Bounds on the addition energy of an eight-site piece of the triangular lattice in the Hubbard model

The sites, with one orbital each, lie on a triangular grid:

 1   2   3   4
   5       6
     7   8

The 10 nearest-neighbour bonds are 1–2–3–4, 7–8, 1–5, 2–5, 3–6, 4–6, 5–7 and 6–8. The Hamiltonian is H = −Σ tᵢⱼhᵢⱼ + U Σ nᵢ↑nᵢ↓, where hᵢⱼ = Σσ (c†ᵢσ cⱼσ + h.c.) hops along a bond. The hopping tᵢⱼ is 2 on 7–8, and 1 on the other bonds, with U = 4.

E(N) is the lowest energy of this finite lattice model with N electrons and any spin. We bound Δ = E(5) + E(3) − 2E(4).

Bounds are rounded outwards (lower ones down, upper ones up). Differences and percentages come from the printed numbers.

The one-electron levels are −2.8217, −1.8462, −1.8405, 0.4882, 0.6480, 1.1796, 1.6470 and 2.5456, so four free electrons close a shell below a gap of 0.0057. Site by site, the frontier orbitals are (0.26, 0.40, 0.40, 0.26, 0.08, 0.08, −0.51, −0.51) at −1.8462 and (0.42, 0.31, −0.31, −0.42, 0.46, −0.46, 0.12, −0.12) at −1.8405.

energy | N = 3 | N = 4 | N = 5 | second difference
free electrons | −7.4896 | −9.3358 | −11.1763 | 0.0057
least interaction energy | 0 | 0 | 0 | 0
best determinant found (upper bounds) | −6.711 | −7.800 | −8.316 | 0.573
numerical eigenvector (upper bounds) | −6.924 | −8.234 | −9.149 | 0.395

The numerical eigenvectors have spins 1/2, 1 and 1/2. To prove Δ > 0, lower bounds on E(3) and E(5) must add up to more than 2×(−8.234) = −16.468. For each N we minimize ⟨H⟩ over moments for which ⟨A†B⟩ is a positive semidefinite matrix and ⟨A†(Σnᵢ − N)⟩ = 0, averaging over the symmetry (1↔4, 2↔3, 5↔6, 7↔8), and verify the dual solution in interval arithmetic. For N = 3 and 5 every multiplet has a member with total Sᶻ = ½, so that is fixed too. Operators that lead to an impossible sector are set to annihilate the state. Rung 0 draws A and B from 1, cᵢσ, nᵢ, nᵢ↑nᵢ↓, cᵢ↑cᵢ↓ and the spins Sᵢ, and each later rung adds a family, all together with adjoints, spin-rotated images and i ↔ j.

rung | added | most moments | seconds | E(3) ≥ | E(4) ≥ | E(5) ≥ | Δ ≥ | Δ ≤
0 | – | 208 | 0.1 | −7.490 | −9.336 | −11.177 | −2.199 | 2.599
1 | nᵢ↓cᵢ↑ on the 8 sites | 296 | 0.2 | −7.250 | −9.076 | −9.774 | −0.556 | 2.079
2 | Sᶻᵢcⱼ↑ + S⁻ᵢcⱼ↓ on the 10 bonds | 720 | 1.2 | −7.106 | −8.545 | −9.336 | 0.026 | 1.017
3 | Sᶻᵢcₖ↑ + S⁻ᵢcₖ↓ on the 10 pairs i, k two bonds apart | 1487 | 6.1 | −7.032 | −8.472 | −9.291 | 0.145 | 0.871
4 | nᵢcⱼ↑ on the 10 bonds | 2363 | 18 | −7.005 | −8.398 | −9.216 | 0.247 | 0.723
5 | c†ⱼ↓cᵢ↑cᵢ↓ on the 10 bonds | 3461 | 39 | −6.992 | −8.361 | −9.187 | 0.289 | 0.649
6 | c†ᵢσ cⱼσ′ and cᵢσ cⱼσ′ on the 10 bonds | 3892 | 45 | −6.986 | −8.355 | −9.185 | 0.297 | 0.637

Rung 2 is the first to prove Δ > 0. By the last, four electrons are favoured over both 3 and 5 for every chemical potential between −8.234 + 6.986 = −1.248 and −9.185 + 8.234 = −0.951. From rung 2 on, the interaction provably widens the free gap of 0.0057. The last brackets on the three energies are 0.062, 0.121 and 0.036 wide, which makes that on Δ 0.340 wide, or 86% of the trial states' |Δ|.

Rung 4 gives these bounds when it is told less about the sector.

rung 4 with | E(3) ≥ | E(4) ≥ | E(5) ≥ | Δ ≥ | Δ ≤
no condition on Sᶻ | −7.040 | −8.398 | −9.298 | 0.130 | 0.723
only ⟨Σnᵢ⟩ = N | −7.041 | −8.398 | −9.298 | 0.129 | 0.723

These are some of the last rung's uncertified moments, with the symmetry-averaged trial states' in brackets.

moment | N = 3 | N = 4 | N = 5
⟨n₁⟩ | 0.291 (0.322) | 0.419 (0.424) | 0.598 (0.604)
⟨n₂⟩ | 0.366 (0.341) | 0.506 (0.509) | 0.627 (0.628)
⟨n₅⟩ | 0.389 (0.426) | 0.505 (0.489) | 0.662 (0.668)
⟨n₇⟩ | 0.453 (0.410) | 0.570 (0.577) | 0.613 (0.600)
Σ⟨nᵢ↑nᵢ↓⟩ | 0.054 (0.071) | 0.149 (0.176) | 0.311 (0.323)

Around other electron numbers, rung 4 gives:

N | E(N) ≥ | E(N) ≤ | Δ ≥ | trial Δ | Δ ≤
2 | −5.354 | −5.352 | – | – | –
3 | −7.005 | −6.924 | 0.096 | 0.262 | 0.424
4 | −8.398 | −8.234 | 0.247 | 0.395 | 0.723
5 | −9.216 | −9.149 | 0.198 | 0.407 | 0.541
6 | −9.702 | −9.657 | 1.796 | 2.019 | 2.109
7 | −8.302 | −8.146 | 0.036 | 0.301 | 0.613
8 | −6.554 | −6.334 | – | – | –